LiBe⁶⁺ at a bond length of 0.6: a lower bound from the local energy, built term by term

An electron moves around two fixed nuclei on the z axis: A, of charge 4, at z = −0.3, and B, of charge 3, at z = 0.3. Its distances are a from A and b from B. E is the ground-state energy. In atomic units, without the constant Coulomb energy between A and B,
  H = −∇²/2 + V, with V = −4/a − 3/b.
A large variational calculation gives E ≈ −13.56813 (computed), and the continuum starts at 0. The task is to prove a lower bound without a basis set.

The configurations are |a − b| ≤ 0.6 ≤ a + b. Let c = (a² + b² − 0.36)/(2ab), the cosine of the angle between the directions to A and B. The lowest state is unique and has no nodes, so it is a function of a and b. With Δ = ∇²,
  |∇a|² = 1, |∇b|² = 1, ∇a·∇b = c, Δa = 2/a, Δb = 2/b.

The local energy of φ = exp(−S) is
  W = Hφ/φ = V + ΔS/2 − |∇S|²/2.
For any state ψ of this form, integration by parts gives ⟨ψ|H − W|ψ⟩ = ∫|∇ψ − ψ∇φ/φ|²/2 ≥ 0, so E ≥ inf W (Barta's inequality). Here S must be finite inside the region. It may have cusps, but no kink across a surface, which would add a delta function to W. W is concave in the coefficients of S, so optimizing them is a convex problem with one constraint for each configuration, and only a few constraints are active. Adding a multiple of f to S changes W at the rate Δf/2 − ∇S·∇f. It can raise the best bound by at most its coefficient times the sum of these rates, weighted by the active constraints' Lagrange multipliers. Limits are for ε → 0⁺. Where W diverges, the constraint is that its leading coefficient is not negative, and the rates are those of that coefficient. The rates use the printed coefficients. Multipliers and optimized values are only computed. The multipliers add up to 1, apart from those where W diverges, and negligible ones are left out. “Proved” means that W ≥ the bound, with its denominators cleared, was verified rigorously for all configurations by Bernstein subdivision. Proved bounds are rounded down, and the gaps and their percentages come from the bounds and E as printed.

Start with S = αa + βb, for which
  W = (α − 4)/a + (β − 3)/b − α²/2 − β²/2 − αβc.
With β = 3 and α = 4, E ≥ −24.5 is proved, which leaves a gap of 11 to the computed E.
At the optimum, the active constraints are:
  (1) a = 0.5, b = 1.1 (on the axis, on the side of A): W = −α²/2 − αβ − β²/2 + 2α + 10β/11 − 118/11, multiplier 1
  (2) a = 0.6 + ε, b = ε (at B): εW → β − 3, multiplier 6.1
  (3) a = ε, b = 0.6 + ε (at A): εW → α − 4, multiplier 5
Constraint (1) lies on a = b − 0.6, where
  W = (β − 3)/b − (α + β)²/2 + 5(α − 4)/(5b − 3).

Each new term comes from a scan of simple ones, with constants sized from the variational wave function. Every candidate in turn is added, with all the coefficients roughly optimized, and one is picked by how much of the gap it closes, with a penalty for a long Δf. The other candidates shown are sampled afterwards, favouring those that gain, but leaving out any that beat it or nearly tie. Pairs of the candidates shown are tried too, though some may be skipped. A pair is kept only if it looks clearly better than those tried that include the term picked and have no tiny coefficient. The search also tries dropping a term that it added earlier, or changing any constant in it. These tries are reported only when they are adopted.

Round 1. About 45 candidates are tried for a term γf, including these:
  f = ln(0.5 + a²), Δf = 6/(0.5 + a²) − 4a²/(0.5 + a²)².
  f = ln(2.6 − a + b), Δf = −2/(a(2.6 − a + b)) + 2/(b(2.6 − a + b)) + 2(c − 1)/(2.6 − a + b)².
  f = ab/(a + b), Δf = −2(9ab − 25a⁴ − 25a³b − 25ab³ − 25b⁴)/(25ab(a + b)³).
  f = ab, Δf = 2a/b + 2b/a + 2c. It makes ε²W → −2γ² at a = 1/ε + 0.6, b = 1/ε, so γ = 0.
With all the coefficients optimized again:
  f | rates at (1), (2), (3) | weighted sum | best γ | bound
  ln(0.5 + a²) | −6.2, 0, 0 | −6.2 | no gain (meaning under about 1% of what is left to gain)
  ln(2.6 − a + b) | −0.34, 0.5, −0.31 | 1.2 | 15 | −14.0
  ab/(a + b) | −3.0, 1, 1 | 8.1 | 3.6 | −16.1
Keep ln(2.6 − a + b), so that S = αa + βb + γ ln(2.6 − a + b).
With γ = 14.5, β = −3.9 and α = 8.7, E ≥ −14.02 is proved, which leaves a gap of 0.45.
At the optimum, the active constraints are:
  (1) a = 0.212, b = 0.634 (on the side of A): multiplier 0.69
  (2) a = 0.63, b = 0.22 (on the side of B): multiplier 0.31

Round 2. About 45 candidates are tried for a term δf, including these:
  f = a²/(0.5 + a), Δf = 6/(0.5 + a) − 6a/(0.5 + a)² + 2a²/(0.5 + a)³.
  f = ln(2 + a² + b²), Δf = 4(159 + 25a² + 25b²)/(25(2 + a² + b²)²).
  f = ln(0.5 + (a − b)²), Δf = 4(a − b)/(a(0.5 + (a − b)²)) − 4(a − b)/(b(0.5 + (a − b)²)) + 4(1 − c)/(0.5 + (a − b)²) + 8(a − b)²(c − 1)/(0.5 + (a − b)²)².
  f = 1/(a² + b²), Δf = −12/(a² + b²)² + 8a²/(a² + b²)³ + 8b²/(a² + b²)³ + 16abc/(a² + b²)³.
  f = a/(a + b), Δf = 2/(a(a + b)) − 2(2 + c)/(a + b)² − 2a/(b(a + b)²) + 4a(1 + c)/(a + b)³.
  f = a²/(0.5 + a²), Δf = −4(2a² − 3)/(1 + 2a²)³.
One more from the sample is left out, because its weighted sum of rates is unreliable.
With all the coefficients optimized again:
  f | rates at (1), (2) | weighted sum | best δ | bound
  a²/(0.5 + a) | 0.96, −0.90 | 0.38 | 0.26 | −13.93
  ln(2 + a² + b²) | 0.43, 0.17 | 0.35 | 0.57 | −13.80
  ln(0.5 + (a − b)²) | −0.43, −2.1 | −0.95 | −0.21 | −13.86
  1/(a² + b²) | 16, 20 | 17 | 0.0074 | −13.89
  a/(a + b) | −0.28, −0.56 | −0.37 | −0.049 | −14.00
  a²/(0.5 + a²) | 1.5, −1.5 | 0.57 | 0.15 | −13.93
Keep ln(2 + a² + b²), so that S = αa + βb + γ ln(2.6 − a + b) + δ ln(2 + a² + b²).
With δ = 0.56, γ = 16, β = −4.666 and α = 9.05, E ≥ −13.82 is proved, which leaves a gap of 0.25.
At the optimum, the active constraints are:
  (1) a = 0.15, b = 0.59 (on the side of A): multiplier 0.43
  (2) a = 0.85, b = 0.5 (on the side of B): multiplier 0.37
  (3) a = 0.566, b = 0.184 (on the side of B): multiplier 0.2

Round 3. About 40 candidates are tried for a term ηf, including these:
  f = ln(0.5 + (a − b)²).
  f = ln(a + b), Δf = 2/(a(a + b)) + 2/(b(a + b)) − 2(1 + c)/(a + b)².
  f = a²/(0.1 + a), Δf = 6/(0.1 + a) − 6a/(0.1 + a)² + 2a²/(0.1 + a)³.
  f = a/(a + b).
  f = (a − b)⁴, Δf = 8(a − b)³/a − 8(a − b)³/b + 24(1 − c)(a − b)².
With all the coefficients optimized again:
  f | rates at (1), (2), (3) | weighted sum | best η | bound
  ln(0.5 + (a − b)²) | −1.6, −0.26, −2.0 | −1.2 | −0.19 | −13.654
  ln(a + b) | 2.6, −4.8, 1.7 | −0.32 | −0.038 | −13.791
  a²/(0.1 + a) | 2.96, −2.94, −0.226 | 0.14 | 0.072 | −13.795
  a/(a + b) | 1.7, 0.48, −2.1 | 0.49 | no gain
  (a − b)⁴ | 1.4, 0.29, 1.1 | 0.93 | 0.13 | −13.701
Keep ln(0.5 + (a − b)²), so that S = αa + βb + γ ln(2.6 − a + b) + δ ln(2 + a² + b²) + η ln(0.5 + (a − b)²).
With η = −0.19, δ = 0.55, γ = 11.8, β = −3.087 and α = 7.427, E ≥ −13.658 is proved, which leaves a gap of 0.090.

So far, S = 7.427a − 3.087b + 11.8 ln(2.6 − a + b) + 0.55 ln(2 + a² + b²) − 0.19 ln(0.5 + (a − b)²)
gives E ≥ −13.658. The gap is 0.82% of the first one, and 0.66% of the binding energy. Optimized, all the terms give −13.654, and leaving out one that was added earlier would give:
  without ln(2.6 − a + b): −14.45
  without ln(2 + a² + b²): −13.86

The search went further. Those steps are left out, as each gained little or was not proved, but they did lead to a better bound. The best one proved is E ≥ −13.636, which leaves a gap of 0.068, and comes from
  S = 7.212a − 2.567b + 10.86 ln(2.6 − a + b) + 0.35 ln(2 + a² + b²) − 0.19 ln(0.5 + (a − b)²) − 0.02 ln(0.2 + a² + b²) − 0.045 ln(a + b).